The Jordan–Wigner solution of an XY model with three-spin terms on an open chain of five sites

Each site has a spin ½ with Pauli matrices X, Y, Z, and a string is a product of these. Enclose the lowest eigenvalue E₀ of
  (a) H = X₁X₂ + X₂X₃ + X₃X₄ + X₄X₅ + 2Y₁Y₂ + 2Y₂Y₃ + 2Y₃Y₄ + 2Y₄Y₅ − 2X₁Z₂X₃ − 2X₂Z₃X₄ − 2X₃Z₄X₅
  (b) H = −3X₁X₂ − 3X₂X₃ − 3X₃X₄ − 3X₄X₅ − 3Y₁Y₂ − Y₂Y₃ − Y₃Y₄ − 3Y₄Y₅ + X₁Z₂X₃ − 2X₂Z₃X₄ + X₃Z₄X₅
  (c) H = −3X₁X₂ − X₂X₃ − X₃X₄ − 3X₄X₅ − Y₁Y₂ − Y₂Y₃ − Y₃Y₄ − Y₄Y₅ + X₁Z₂X₃ − X₂Z₃X₄ + X₃Z₄X₅

Bounds, including intermediate ones, are rounded outwards (lower ones down, upper ones up). Percentages come from the rounded numbers as printed.

(a) Let aⱼ = Z₁⋯Zⱼ₋₁Xⱼ and bⱼ = Z₁⋯Zⱼ₋₁Yⱼ, which all anticommute and square to 1. Then X₁X₂ = ia₂b₁, X₂X₃ = ia₃b₂, X₃X₄ = ia₄b₃, X₄X₅ = ia₅b₄, Y₁Y₂ = ia₁b₂, Y₂Y₃ = ia₂b₃, Y₃Y₄ = ia₃b₄, Y₄Y₅ = ia₄b₅, X₁Z₂X₃ = ia₃b₁, X₂Z₃X₄ = ia₄b₂, X₃Z₄X₅ = ia₅b₃. So H = Σ Mⱼₖ iaⱼbₖ. Rotating the a's and the b's separately makes M diagonal, so the levels are Σ ±ε over its singular values ε.

Here M = [[0, 2, 0, 0, 0], [1, 0, 2, 0, 0], [−2, 1, 0, 2, 0], [0, −2, 1, 0, 2], [0, 0, −2, 1, 0]] and MMᵀ = [[4, 0, 2, −4, 0], [0, 5, −2, 2, −4], [2, −2, 9, −2, 2], [−4, 2, −2, 9, −2], [0, −4, 2, −2, 5]], with characteristic polynomial x⁵ − 32x⁴ + 342x³ − 1456x² + 2169x − 1024 = (x − 1)(x⁴ − 31x³ + 311x² − 1145x + 1024). Its roots x = ε² give
  ε² = 1, so ε = 1
  1.13 < ε < 1.14, where x⁴ − 31x³ + 311x² − 1145x + 1024 goes from about 7.1 to −4.0
  2.57 < ε < 2.58, where it goes from about −0.45 to 2.5
  2.8 < ε < 2.81, where it goes from about 2.4 to −0.95
  3.9 < ε < 3.91, where it goes from about −4.4 to 66
The lowest level is at least −1 − 1.14 − 2.58 − 2.81 − 3.91 = −11.44 and at most −11.400.

So −11.440 ≤ E₀ ≤ −11.400, and the gap 2ε to the next level is at least 2. The term-by-term bound, −18, is 57% deeper than this lower bound.

(b) Here M = [[0, −3, 0, 0, 0], [−3, 0, −1, 0, 0], [1, −3, 0, −1, 0], [0, −2, −3, 0, −3], [0, 0, 1, −3, 0]] and MMᵀ = [[9, 0, 9, 6, 0], [0, 10, −3, 3, −1], [9, −3, 11, 6, 3], [6, 3, 6, 22, −3], [0, −1, 3, −3, 10]], with characteristic polynomial x⁵ − 62x⁴ + 1289x³ − 10744x² + 31248x − 2916 = (x − 9)(x⁴ − 53x³ + 812x² − 3436x + 324). Its roots x = ε² give
  ε² = 9, so ε = 3
  0.31 < ε < 0.32, where x⁴ − 53x³ + 812x² − 3436x + 324 goes from about 1.3 to −19
  2.61 < ε < 2.62, where it goes from about −2.4 to 77
  4.1 < ε < 4.11, where it goes from about 110 to −60
  5.4 < ε < 5.41, where it goes from about −532 to 337
The lowest level is at least −0.32 − 2.62 − 3 − 4.11 − 5.41 = −15.46 and at most −15.420.

So −15.460 ≤ E₀ ≤ −15.420, and the gap 2ε to the next level is at least 0.62. The term-by-term bound, −24, is 55% deeper than this lower bound.

(c) Here M = [[0, −1, 0, 0, 0], [−3, 0, −1, 0, 0], [1, −1, 0, −1, 0], [0, −1, −1, 0, −1], [0, 0, 1, −3, 0]] and MMᵀ = [[1, 0, 1, 1, 0], [0, 10, −3, 1, −1], [1, −3, 3, 1, 3], [1, 1, 1, 3, −1], [0, −1, 3, −1, 10]], with characteristic polynomial x⁵ − 27x⁴ + 231x³ − 665x² + 400x − 36 = (x − 9)(x⁴ − 18x³ + 69x² − 44x + 4). Its roots x = ε² give
  ε² = 9, so ε = 3
  0.33 < ε < 0.34, where x⁴ − 18x³ + 69x² − 44x + 4 goes from about 0.0036 to −0.19
  0.81 < ε < 0.82, where it goes from about −0.065 to 0.34
  2.07 < ε < 2.08, where it goes from about 3.3 to −2.1
  3.59 < ε < 3.6, where it goes from about −45 to 52
The lowest level is at least −0.34 − 0.82 − 2.08 − 3 − 3.6 = −9.84 and at most −9.800.

So −9.840 ≤ E₀ ≤ −9.800, and the gap 2ε to the next level is at least 0.66. The term-by-term bound, −15, is 52% deeper than this lower bound.